Bottom of the lowest band, from local energies, in a simple cubic lattice with space group Pm3̄m

A particle in the infinite continuum has H = −∇² + V, where

V = −1.5 C₁ − 2 C₂
C₁ = cos x + cos y + cos z
C₂ = cos x cos y cos z

Lengths are in units of a/2π and energies of (2πħ/a)²/2m, for a cube of side a. Reciprocal vectors G = (h, j, l) have integer entries, and |G|² = h² + j² + l². Bound the least energy E₀, which is measured from V's mean. “+ cyclic” adds the two images, under x → y → z → x, of all the terms before it in its sum.

Bounds are rounded outwards (lower ones down, upper ones up). Percentages come from the printed numbers.

Term by term, V ≥ v = −(1.5×3 + 2×1) = −6.5. To improve on E₀ ≥ −6.5, write H = (∇ + ∇S)†·(∇ + ∇S) + ε, with S real and periodic. Here ε = V + ∇²S − |∇S|² is the local energy of exp(−S). The first term is nonnegative and annihilates exp(−S), so min ε ≤ E₀ ≤ max ε (Barta).

Build S from C₁ and C₂. Each symmetrized wave C below has −∇²C = tC, so its coefficient in ∇Cᵢ·∇Cⱼ is that in CᵢCⱼ times (tᵢ + tⱼ − t)/2.

wave | t | size at most
C₁ | 1 | 3
C₂ | 3 | 1
C₃ = cos(x + y) + cos(x − y) + cyclic | 2 | 6
C₄ = cos 2x + cos 2y + cos 2z | 4 | 3
C₅ = cos 2x cos y cos z + cyclic | 6 | 3
C₆ = cos(2x + 2y) + cos(2x − 2y) + cyclic | 8 | 6
C₇ = cos 2x cos 2y cos 2z | 12 | 1

C₁² = 3/2 + C₃ + (1/2) C₄, so |∇C₁|² = 3/2 − (1/2) C₄
C₁C₂ = (1/4) C₃ + (1/2) C₅, so ∇C₁·∇C₂ = (1/4) C₃ − (1/2) C₅
C₂² = 1/8 + (1/8) C₄ + (1/16) C₆ + (1/8) C₇, so |∇C₂|² = 3/8 + (1/8) C₄ − (1/16) C₆ − (3/8) C₇

For S = s₁C₁ + s₂C₂, ε has mean −1.5 s₁² − 0.375 s₂², and its terms include C₁ times −1.5 − s₁ and C₂ times −2 − 3 s₂.

The coefficients −1.5 and −2/3 would make ∇²S cancel V. Tuned for a term-by-term estimate, S = −0.66 C₂ gives
ε = −0.16335 − 1.5 C₁ − 0.02 C₂ − 0.05445 C₄ + 0.027225 C₆ + 0.16335 C₇.
The waves add up to at most 5.011 in size, so E₀ ≥ −5.18.

Tuned for the true minimum, S = −0.75 C₁ − 0.47 C₂ gives
ε = −0.9265875 − 0.75 C₁ − 0.59 C₂ − 0.17625 C₃ + 0.2536375 C₄ + 0.3525 C₅ + 0.01380625 C₆ + 0.0828375 C₇.
Subdivision proves −3.30 ≤ ε ≤ 2.9 everywhere.

Since min ε is concave in S, it can be maximized numerically, and then proved by subdivision. The listed waves join S in order of their terms' sizes in the last ε above. The shortfall is measured from the upper end of −2.9653 ≤ E₀ ≤ −2.9652, which Ritz's method and a Schur complement give in 907 fully symmetric functions (the ground state is positive, so it has that symmetry).

waves in S | rounded coefficients of C₁, C₂ | E₀ ≥ | relative shortfall | time
C₁ and C₂ | −0.75, −0.47 | −3.297 | 11% | 0.2 s
+ C₃, C₅ | −0.71, −0.77 | −3.105 | 4.7% | 0.5 s
+ C₄, C₆, C₇ | −1.1, −0.04 | −3.044 | 2.7% | 0.6 s
+ 7 more from the previous row's ε | −1.3, −0.27 | −2.979 | 0.47% | 0.97 s

Add one wave to C₁ and C₂ and optimize again. C₄ with a rounded coefficient of 0.046 gives E₀ ≥ −3.091 (removing 62% of the shortfall), C₅ with 0.078 gives −3.108 (57%) and C₆ with 0.013 gives −3.243 (16%). C₃ and C₇ each remove little or nothing.

Second-order perturbation theory gives −1.5²×(3/2)/1 − 2²×(1/8)/3 ≈ −3.542, which is provably too low, by about 19% of |E₀|.